Twelve impenetrable particles of unequal masses

Point particles of masses 2, 2, 6, 3, 6, 3, 6, 6, 3, 3, 6 and 3 keep that order in a hard box of length 1. H = −Σ(1/mᵢ)∂ᵢ², and ψ vanishes at every contact, so this is a billiard in a 12-simplex. Bound its ground energy E, in units of π².

Bounds are rounded outwards (lower ones down, upper ones up). Percentages come from the printed bounds.

Equal masses m are free fermions with E = 650/m, and adding mass lowers E, so 325/3 ≤ E ≤ 325.

Let s₀, …, s₁₂ be the gaps. Their product φ is positive, and its local energy Hφ/φ, whose minimum is a lower bound (Barta), is 1/(s₀s₁) + 1/(s₁s₂) + 1/(3s₂s₃) + 2/(3s₃s₄) + 1/(3s₄s₅) + 2/(3s₅s₆) + 1/(3s₆s₇) + 1/(3s₇s₈) + 2/(3s₈s₉) + 2/(3s₉s₁₀) + 1/(3s₁₀s₁₁) + 2/(3s₁₁s₁₂). Apply AM–GM with the weights (8, 7, 3, 6, 3, 6, 4, 4, 6, 6, 3, 8)/64. The resulting monomial is least at s = (8, 15, 10, 9, 9, 9, 10, 8, 10, 12, 9, 11, 8)/128, so π²E ≥ 8×64³/(8²⁴·9³⁶·10³⁰·11¹¹·12¹²·14⁷·15¹⁵·16⁸·18³³·24¹⁶)^(1/64), or E ≥ 114.2.

Dropping the kinetic energy of every (k + 1)-th particle turns it into a wall that may stand anywhere. A block between walls costs e/length², and by Hölder the blocks together cost at least (Σ∛e)³. Unequal blocks are triangles and tetrahedra, certified by finite elements. Their e and all cube roots are rounded down.

k | frozen particles | blocks' masses and e | cost
1 | 1, 3, 5, 7, 9, 11 | (2) 1/2; (3) 1/3; (3) 1/3; (6) 1/6; (3) 1/3; (3) 1/3 | (0.793 + 0.693 + 0.693 + 0.550 + 0.693 + 0.693)³ ≥ 69.68
1 | 2, 4, 6, 8, 10, 12 | (2) 1/2; (6) 1/6; (6) 1/6; (6) 1/6; (3) 1/3; (6) 1/6 | (0.793 + 0.550 + 0.550 + 0.550 + 0.693 + 0.550)³ ≥ 50.08
2 | 1, 4, 7, 10 | (2, 6) 1.555; (6, 3) 1.214; (6, 3) 1.214; (6, 3) 1.214 | (1.158 + 1.066 + 1.066 + 1.066)³ ≥ 82.65
2 | 2, 5, 8, 11 | (2) 1/2; (6, 3) 1.214; (3, 6) 1.214; (3, 3) 5/3; (3) 1/3 | (0.793 + 1.066 + 1.066 + 1.185 + 0.693)³ ≥ 110.7
2 | 3, 6, 9, 12 | (2, 2) 5/2; (3, 6) 1.214; (6, 6) 5/6; (3, 6) 1.214 | (1.357 + 1.066 + 0.941 + 1.066)³ ≥ 86.93
3 | 1, 5, 9 | (2, 6, 3) 4.622; (3, 6, 6) 3.054; (3, 6, 3) 3.907 | (1.665 + 1.450 + 1.575)³ ≥ 103.1
3 | 2, 6, 10 | (2) 1/2; (6, 3, 6) 2.964; (6, 6, 3) 3.054; (6, 3) 1.214 | (0.793 + 1.436 + 1.450 + 1.066)³ ≥ 106.8
3 | 3, 7, 11 | (2, 2) 5/2; (3, 6, 3) 3.907; (6, 3, 3) 3.752; (3) 1/3 | (1.357 + 1.575 + 1.553 + 0.693)³ ≥ 138.8
3 | 4, 8, 12 | (2, 2, 6) 5.063; (6, 3, 6) 2.964; (3, 3, 6) 3.752 | (1.717 + 1.436 + 1.553)³ ≥ 104.2

Each particle moves in k of its k + 1 rows, so E ≥ 69.68 + 50.08 ≥ 119.7, E ≥ (82.65 + 110.7 + 86.93)/2 ≥ 140.1 and E ≥ (103.1 + 106.8 + 138.8 + 104.2)/3 ≥ 150.9. From above, try Πsᵃ, with a power a for each gap.

gap | adjacent Σ1/m | a | Σ(1/m)/(2a − 1) | mean s
s₀ | 1/2 | 3/2 | 1/4 | 4/51.5 = 0.078
s₁ | 1/2 + 1/2 = 1 | 7/4 | 2/5 | 4.5/51.5 = 0.087
s₂ | 1/2 + 1/6 = 2/3 | 3/2 | 1/3 | 4/51.5 = 0.078
s₃ | 1/6 + 1/3 = 1/2 | 3/2 | 1/4 | 4/51.5 = 0.078
s₄ | 1/3 + 1/6 = 1/2 | 3/2 | 1/4 | 4/51.5 = 0.078
s₅ | 1/6 + 1/3 = 1/2 | 3/2 | 1/4 | 4/51.5 = 0.078
s₆ | 1/3 + 1/6 = 1/2 | 3/2 | 1/4 | 4/51.5 = 0.078
s₇ | 1/6 + 1/6 = 1/3 | 5/4 | 2/9 | 3.5/51.5 = 0.068
s₈ | 1/6 + 1/3 = 1/2 | 3/2 | 1/4 | 4/51.5 = 0.078
s₉ | 1/3 + 1/3 = 2/3 | 3/2 | 1/3 | 4/51.5 = 0.078
s₁₀ | 1/3 + 1/6 = 1/2 | 3/2 | 1/4 | 4/51.5 = 0.078
s₁₁ | 1/6 + 1/3 = 1/2 | 3/2 | 1/4 | 4/51.5 = 0.078
s₁₂ | 1/3 | 5/4 | 2/9 | 3.5/51.5 = 0.068

With Σ(2a + 1) = 51.5 and the fourth column's sum, Dirichlet's integral gives π²E ≤ 50.5×49.5×(158/45)/4. A polynomial factor improves on it:

degree | terms | E ≤ | excess over 150.9 | time
0 | 1 | 222.4 | 47% | 9 ms
1 | 13 | 220.5 | 46% | 10 ms
2 | 91 | 204.2 | 35% | 30 ms
3 | 455 | 200.1 | 33% | 0.5 s

So 150.9 ≤ E ≤ 200.1, where the lower bound is that of k = 3. The last trial state has the mean gaps (0.076, 0.095, 0.084, 0.076, 0.076, 0.076, 0.076, 0.066, 0.076, 0.083, 0.076, 0.075, 0.065).